Temple and Schur bounds for Cu₅ as a 5-site fragment of the triangular lattice

All 5 sites are Cu²⁺ (s = 1/2). H = Σ J Sᵢ·Sⱼ over 6 bonds (model values, cm⁻¹):
J = 80 on 1–2
J = 60 on 2–4, 3–5
J = 10 on 1–3, 2–3, 3–4
Bound E(S), the lowest energy of total spin S, and find the ground state's spin.

Bounds are rounded outwards (lower ones down, upper ones up), and the terms of Schur's sum are rounded up. Errors and differences come from the printed numbers.

With S(…) summing spins, H is H₀ = 60 S(1,4)·S₂ + 60 S₃·S₅ plus V = 20 S₁·S₂ + 10 S₁·S₃ + 10 S₂·S₃ + 10 S₃·S₄. If S(1,4), S(1,2,4) and S(3,5) have spins a, b and c, H₀ has Kambe's levels ε = −30 a(a+1) + 30 b(b+1) + 30 c(c+1) − 67.5. Piece by piece,
  5 S(1,2,3)² ≥ 5×(1/2)×(3/2) = 3.75
  10 S₁·S₂ ≥ −10×(1/2)×(1/2 + 1) = −7.5
  10 S₃·S₄ ≥ −10×(1/2)×(1/2 + 1) = −7.5
Pairs in several pieces get their full J: 2×10 = 20 on 1–2. Subtract the squares' s(s+1) terms, 15×0.75 = 11.25. So V ≥ 3.75 − 7.5 − 7.5 − 11.25 = −22.5.

By Weyl, a sector's nth level is at least its nth ε − 22.5; ρ is this bound for n = 2. Its first Kambe state has ⟨H⟩ = η ≥ E, where each bond of V adds J × projection factors × the dot product of the groups it joins. V's squared elements w to other states follow from 6j symbols, and only nonzero ones are listed. Temple gives E ≥ η − Σw/(ρ − η) if η < ρ. The Schur complement gives E ≥ L if L < ρ and Σ w/(ε − 22.5 − L) ≤ η − L.

S = 1/2, 5 multiplets: (a, b, c) = (1, 1/2, 0) at ε = −105, (0, 1/2, 0) at −45, (1, 1/2, 1) at −45, (0, 1/2, 1) at 15, …
  η = −105 + 20×(1/2)×(−1) + 0 + 0 + 0 = −115, and ρ = −67.5.
  To (0, 1/2, 0) at −45: w = 20²×3/16 = 75
  To (1, 1/2, 1) at −45: w = (2×10 − 10 + 2×10)²×1/48 = 18.75
  Temple: E ≥ −115 − 93.75/47.5 ≥ −116.98.
  Schur: L = −116.9 works, as 75/49.4 + 18.75/49.4 ≤ 1.519 + 0.38 = 1.899 ≤ 1.9.

S = 3/2, 4 multiplets: (a, b, c) = (1, 1/2, 1) at ε = −45, (1, 3/2, 0) at −15, (0, 1/2, 1) at 15, (1, 3/2, 1) at 45.
  η = −45 + 20×(1/2)×(−1) + 10×(2/3)×(1/2)×(1/2) + 10×(−1/3)×(1/2)×(1/2) + 10×(1/2)×(2/3)×(1/2) = −52.5, and ρ = −37.5.
  To (0, 1/2, 1) at 15: w = (3×20 + 10 − 10)²×1/48 = 75
  Temple: E ≥ −52.5 − 75/15 ≥ −57.50.
  Schur: L = −54.11 works, as 75/46.61 ≤ 1.61 ≤ 1.61.

Diagonalization certifies −116.39434 ≤ E(1/2) ≤ −116.39433. Errors from that upper end, relative to η − E ≈ −115 + 116.39433 = 1.39433, with Schur and Ritz keeping the lowest Kambe states exactly:
  Weyl: ≥ −127.5 (796%)
  Temple: ≥ −116.98 (42%)
  1 state: ≥ −116.9 (36%), ≤ −115 (100%)
  3 states: ≥ −116.3962 (0.13%), ≤ −116.383 (0.81%)
  4 states: ≥ −116.39434 (<0.01%), ≤ −116.39433 (<0.01%)
Second-order perturbation theory, −115 − 75/60 − 18.75/60 ≈ −116.56, is too low by 12% of η − E.

For other spins Weyl gives E(5/2) ≥ 22.5 from (1, 3/2, 1). So S = 1/2 is lowest, by between −54.11 + 116.39433 = 62.28433 and −52.5 + 116.39434 = 63.89434 cm⁻¹.